Casimir inequalities for the spin-(½, 1) Heisenberg dimerized J₁–J₂ chain

Each cell n ∈ ℤ has spins aₙ and bₙ of lengths ½ and 1 (ħ = 1), and

H = Σₙ [2 aₙ·bₙ + bₙ·aₙ₊₁ + 3 (aₙ·aₙ₊₁ + bₙ·bₙ₊₁)].

Bound the ground-state energy per cell, e, in exact rationals by adding angular momenta.

Bounds and percentage ranges are rounded outwards (lower ends down, upper ends up). The gap and percentages come from the printed bounds.

Averaged over n, let x = ⟨aₙ·bₙ⟩, y = ⟨bₙ·aₙ₊₁⟩, z = ⟨aₙ·aₙ₊₁⟩ and u = ⟨bₙ·bₙ₊₁⟩, so that e = 2x + y + 3z + 3u. A block here is two groups of spins, with one coupling inside each and one between them. The pairs in a group of total length A add up to [A(A + 1) − Σs(s + 1)]/2, and groups of lengths A ≥ B have a scalar product in [−B(A + 1), AB]. A block's lowest level is a linear inequality on the means, and a linear program combines these.

Single bonds give x ≥ −1, y ≥ −1, z ≥ −3/4 and u ≥ −2, so e ≥ −2 − 1 − 9/4 − 6 = −45/4 = −11.25.

Blocks of three spins:
- With b₁ + a₂ of length ½ or 3/2, 3 a₁·(b₁ + a₂) + b₁·a₂ is at least −9/4 − 1 = −13/4 or −15/4 + 1/2 = −13/4, so 3x + y + 3z ≥ −13/4 (the last optimum had −25/4).
- (b₁ + a₂ + b₂)² ≥ 3/4 (spin ½ or more) puts its three pairs' sum at or above (3/4 − 2×2 − 3/4)/2, so x + y + u ≥ −2 (was −4).
- a₂·(a₁ + a₃) ≥ −½×(1 + 1), so z ≥ −1/2 (was −3/4).
- b₂·(b₁ + b₃) ≥ −1×(2 + 1), so u ≥ −3/2 (was −2).
Then e = (1/2)(3x + y + 3z) + (1/2)(x + y + u) + (3/2)z + (5/2)u ≥ −13/8 − 1 − 3/4 − 15/4 = −57/8 = −7.125. An optimal point is x = −5/8, y = 1/8, z = −1/2, u = −3/2.

Blocks of four spins:
- With b₁ + a₂ of length ½ or 3/2, 3 (a₁ + b₂)·(b₁ + a₂) + 5 b₁·a₂ is at least −15/4 − 5 = −35/4 or −45/4 + 5/2 = −35/4, so 6x + 5y + 3z + 3u ≥ −35/4 (was −73/8).
- a₂·(a₁ + b₂ + a₃) ≥ −½×(2 + 1), so x + 2z ≥ −3/2 (was −13/8).
Then e = (1/5)(6x + 5y + 3z + 3u) + (4/5)(x + 2z) + (4/5)z + (12/5)u ≥ −7/4 − 6/5 − 2/5 − 18/5 = −139/20 = −6.95. An optimal point is x = −1/2, y = 1/20, z = −1/2, u = −3/2. Such blocks of five or six gain nothing in x, y, z and u alone.

Bring in the uncoupled p = ⟨aₙ·bₙ₊₁⟩ and q = ⟨bₙ·bₙ₊₂⟩, which must cancel in the end:
- With b₁ + a₂ + b₃ of length ½, 3/2 or 5/2, 5 b₂·(b₁ + a₂ + b₃) + 2 (b₁·a₂ + b₁·b₃ + a₂·b₃) is at least −5 − 4 = −9, −25/2 − 1 = −27/2 or −35/2 + 4 = −27/2, so 5x + 2y + 10u + 2p + 2q ≥ −27/2.
- With b₁ + a₂ of length ½ or 3/2, −3 b₃·(b₁ + a₂) + 2 b₁·a₂ is at least −3/2 − 2 = −7/2 or −9/2 + 1 = −7/2, so 2y − 3p − 3q ≥ −7/2.
Then e = (3/10)(5x + 2y + 10u + 2p + 2q) + (1/2)(x + 2z) + (1/5)(2y − 3p − 3q) + 2z ≥ −81/20 − 3/4 − 7/10 − 1 = −13/2 = −6.5. An optimal point is x = −1/2, y = 1/8, z = −1/2, u = −11/8, p = 1/4, q = 1.

All two-group blocks of up to six among seven consecutive spins (ordered a₁, b₁, a₂, …), with 12 unknowns, stay at −13/2. The uncoupled p and q were picked with hindsight, by trying subsets of the means in this program's certificate.

From above, take products of blocks in which two groups at full length are coupled to their least total spin. The projection theorem gives the moments, and a bond between blocks has their product. Periods of 1, 2, 3 and 4 cells were searched.
- Single spins, repeated every two cells: point a₁, b₂ up and b₁, a₂ down. Then x = −1/2, y = 1/2, z = −1/4 and u = −1, so e ≤ −17/4 = −4.25.
- Pairs: nothing lower was found.
- Up to four spins, repeated every four cells: couple a₁ + b₂ + a₃ (spin 2) with a₂ to total spin 3/2, pointing up, so that, for example, ⟨a₂·b₂⟩ = −3/4, ⟨a₁·a₂⟩ = −3/8, ⟨bᶻ₂⟩ = 9/10, ⟨aᶻ₁⟩ = 9/20 and ⟨aᶻ₂⟩ = −3/10; couple b₃ + a₄ + b₅ (spin 5/2) with b₄ to total spin 3/2, pointing down, so that, for example, ⟨a₄·b₄⟩ = −7/10, ⟨b₃·b₄⟩ = −7/5, ⟨aᶻ₄⟩ = −21/50, ⟨bᶻ₃⟩ = −21/25 and ⟨bᶻ₄⟩ = 3/5. Then x = (−2×189/500 − 3/4 − 7/10)/4 = −1103/2000, y = (63/250 + 2×1/2 + 27/100)/4 = 761/2000, z = (−2×3/8 − 2×189/1000)/4 = −141/500 and u = (−2×189/250 − 2×7/5)/4 = −539/500, so e ≤ −1921/400 = −4.8025.

Numerically, weighted clusters of 10 spins certify e ≥ −6.060 (1 s for the best cluster tried), and a matrix-product state of bond dimension 32 certifies e ≤ −5.904 (0.8 s). The gap between the rational bounds −13/2 and −1921/400 is 1.70, about 29% of |e| ≈ 5.904. By the numerical bounds, the rational lower bound's own error is 25 to 36% of that gap.

The matrix-product state has x = −0.5316, y = 0.3654, z = −0.3980, u = −1.3377, p = 0.4027 and q = 0.7572 (uncertified). Its excess over −13/2, which includes its own error, is the sum of each inequality's slack times its multiplier:

inequality | slack | multiplier | product
5x + 2y + 10u + 2p + 2q ≥ −27/2 | 0.5156 | 3/10 | 0.1547
x + 2z ≥ −3/2 | 0.1724 | 1/2 | 0.0862
2y − 3p − 3q ≥ −7/2 | 0.7511 | 1/5 | 0.1502
z ≥ −1/2 | 0.1020 | 2 | 0.2040

These products, from the rounded means, add up to 0.5951.

With coupling J on the z and u bonds, e = 2x + y + Jz + Ju. Keep to coupled pairs. Other blocks then matter too:
- a₂·(b₁ + b₂) ≥ −½×(2 + 1), so x + y ≥ −3/2.
- With b₁ + b₂ of length 0, 1 or 2, 4 a₂·(b₁ + b₂) + b₁·b₂ is at least 0 − 2 = −2, −4 − 1 = −5 or −6 + 1 = −5, so 4x + 4y + u ≥ −5.
- b₂·(b₁ + a₂ + b₃) ≥ −1×(5/2 + 1), so x + 2u ≥ −7/2.

J | optimal x, y, z, u | e ≥
0 to 3/13 | −1, −1/2, 1/12, 1 | −5/2 + (13/12)J
3/13 to 3/5 | −1, −1/16, −1/16, −3/4 | −33/16 − (13/16)J
3/5 to 13/11 | −1, 5/16, −3/16, −5/4 | −27/16 − (23/16)J
13/11 to 7/5 | −5/6, 1/4, −1/3, −4/3 | −17/12 − (5/3)J
7/5 to 8 | −1/2, 1/20, −1/2, −3/2 | −19/20 − 2J